Kerr modes with frequency doubling on a bow tie

The a are boson annihilation operators, with no limit on the numbers n = a†a. Enclose the lowest eigenvalue E₀ of
  (a) H = −2a₁†a₁ − 2a₂†a₂ − 2a₄†a₄ − 2a₅†a₅ + a₁†²a₁² + a₂†²a₂² + a₃†²a₃² + a₄†²a₄² + a₅†²a₅² − (a₂†²a₁ + a₃†²a₁ + a₃†²a₂ + a₄†²a₃ + a₅†²a₃ + a₅†²a₄ + h.c.)
  (b) H = −4a₁†a₁ − 4a₂†a₂ + a₃†a₃ − 4a₄†a₄ − 4a₅†a₅ + 2a₁†²a₁² + 2a₂†²a₂² + 2a₃†²a₃² + 2a₄†²a₄² + 2a₅†²a₅² − (6a₂†²a₁ + 2a₃†²a₁ + 2a₃†²a₂ + 2a₄†²a₃ + 2a₅†²a₃ + 6a₅†²a₄ + h.c.)

Bounds are rounded outwards (lower ones down, upper ones up). Percentages come from the rounded numbers as printed.

(a) With |A|² = A†A, put each term that changes the n's into a square:
  (1/2)|2a₁ − a₂²|² = 2a₁†a₁ + (1/2)a₂†²a₂² − (a₂†²a₁ + h.c.)
  (1/3)|3a₁ − a₃²|² = 3a₁†a₁ + (1/3)a₃†²a₃² − (a₃†²a₁ + h.c.)
  (1/3)|3a₂ − a₃²|² = 3a₂†a₂ + (1/3)a₃†²a₃² − (a₃†²a₂ + h.c.)
  (1/2)|2a₃ − a₄²|² = 2a₃†a₃ + (1/2)a₄†²a₄² − (a₄†²a₃ + h.c.)
  (1/2)|2a₃ − a₅²|² = 2a₃†a₃ + (1/2)a₅†²a₅² − (a₅†²a₃ + h.c.)
  (1/3)|3a₄ − a₅²|² = 3a₄†a₄ + (1/3)a₅†²a₅² − (a₅†²a₄ + h.c.)
Since a†²a² = n(n − 1), what is left is a function of each whole number n:
  n₁(n₁ − 1) − 7n₁ ≥ −16, at n₁ = 4
  (1/2)n₂(n₂ − 1) − 5n₂ ≥ −15, at n₂ = 5
  (1/3)n₃(n₃ − 1) − 4n₃ ≥ −14, at n₃ = 6
  (1/2)n₄(n₄ − 1) − 5n₄ ≥ −15, at n₄ = 5
  (1/6)n₅(n₅ − 1) − 2n₅ ≥ −7, at n₅ = 6
The squares are nonnegative, so adding all this gives E₀ ≥ −67.

For an upper bound, take coherent states with α = (2, 2, 2.4, 2.2, 2.4), which replace each a and a† by its α. Then ⟨H⟩ = −2·4 − 2·4 − 2·4.84 − 2·5.76 + 16 + 16 + 33.1776 + 23.4256 + 33.1776 − 2·8 − 2·11.52 − 2·11.52 − 2·11.616 − 2·13.824 − 2·12.672 = −53.7232.

Hence −67 ≤ E₀ ≤ −53.7232, a gap of 25% of the trial energy's depth below the vacuum (at 0).

(b) Take
  (3/2)|4a₁ − a₂²|² = 24a₁†a₁ + (3/2)a₂†²a₂² − (6a₂†²a₁ + h.c.)
  (1/2)|4a₁ − a₃²|² = 8a₁†a₁ + (1/2)a₃†²a₃² − (2a₃†²a₁ + h.c.)
  (2/3)|3a₂ − a₃²|² = 6a₂†a₂ + (2/3)a₃†²a₃² − (2a₃†²a₂ + h.c.)
  (2/3)|3a₃ − a₄²|² = 6a₃†a₃ + (2/3)a₄†²a₄² − (2a₄†²a₃ + h.c.)
  (1/3)|6a₃ − a₅²|² = 12a₃†a₃ + (1/3)a₅†²a₅² − (2a₅†²a₃ + h.c.)
  (3/2)|4a₄ − a₅²|² = 24a₄†a₄ + (3/2)a₅†²a₅² − (6a₅†²a₄ + h.c.)
What is left is
  2n₁(n₁ − 1) − 36n₁ ≥ −180, at n₁ = 9
  (1/2)n₂(n₂ − 1) − 10n₂ ≥ −55, at n₂ = 10
  (5/6)n₃(n₃ − 1) − 17n₃ ≥ −286/3, at n₃ = 11
  (4/3)n₄(n₄ − 1) − 28n₄ ≥ −484/3, at n₄ = 11
  (1/6)n₅(n₅ − 1) − 4n₅ ≥ −26, at n₅ = 12
So E₀ ≥ −1553/3 ≥ −517.6667.

For an upper bound, take coherent states with α = (3, 3.4, 3.2, 3.2, 3.8). Then ⟨H⟩ = −4·9 − 4·11.56 + 10.24 − 4·10.24 − 4·14.44 + 2·81 + 2·133.6336 + 2·104.8576 + 2·104.8576 + 2·208.5136 − 12·34.68 − 4·30.72 − 4·34.816 − 4·32.768 − 4·46.208 − 12·46.208 = −453.6992.

Hence −517.6667 ≤ E₀ ≤ −453.6992, a gap of 14% of the trial energy's depth below the vacuum (at 0).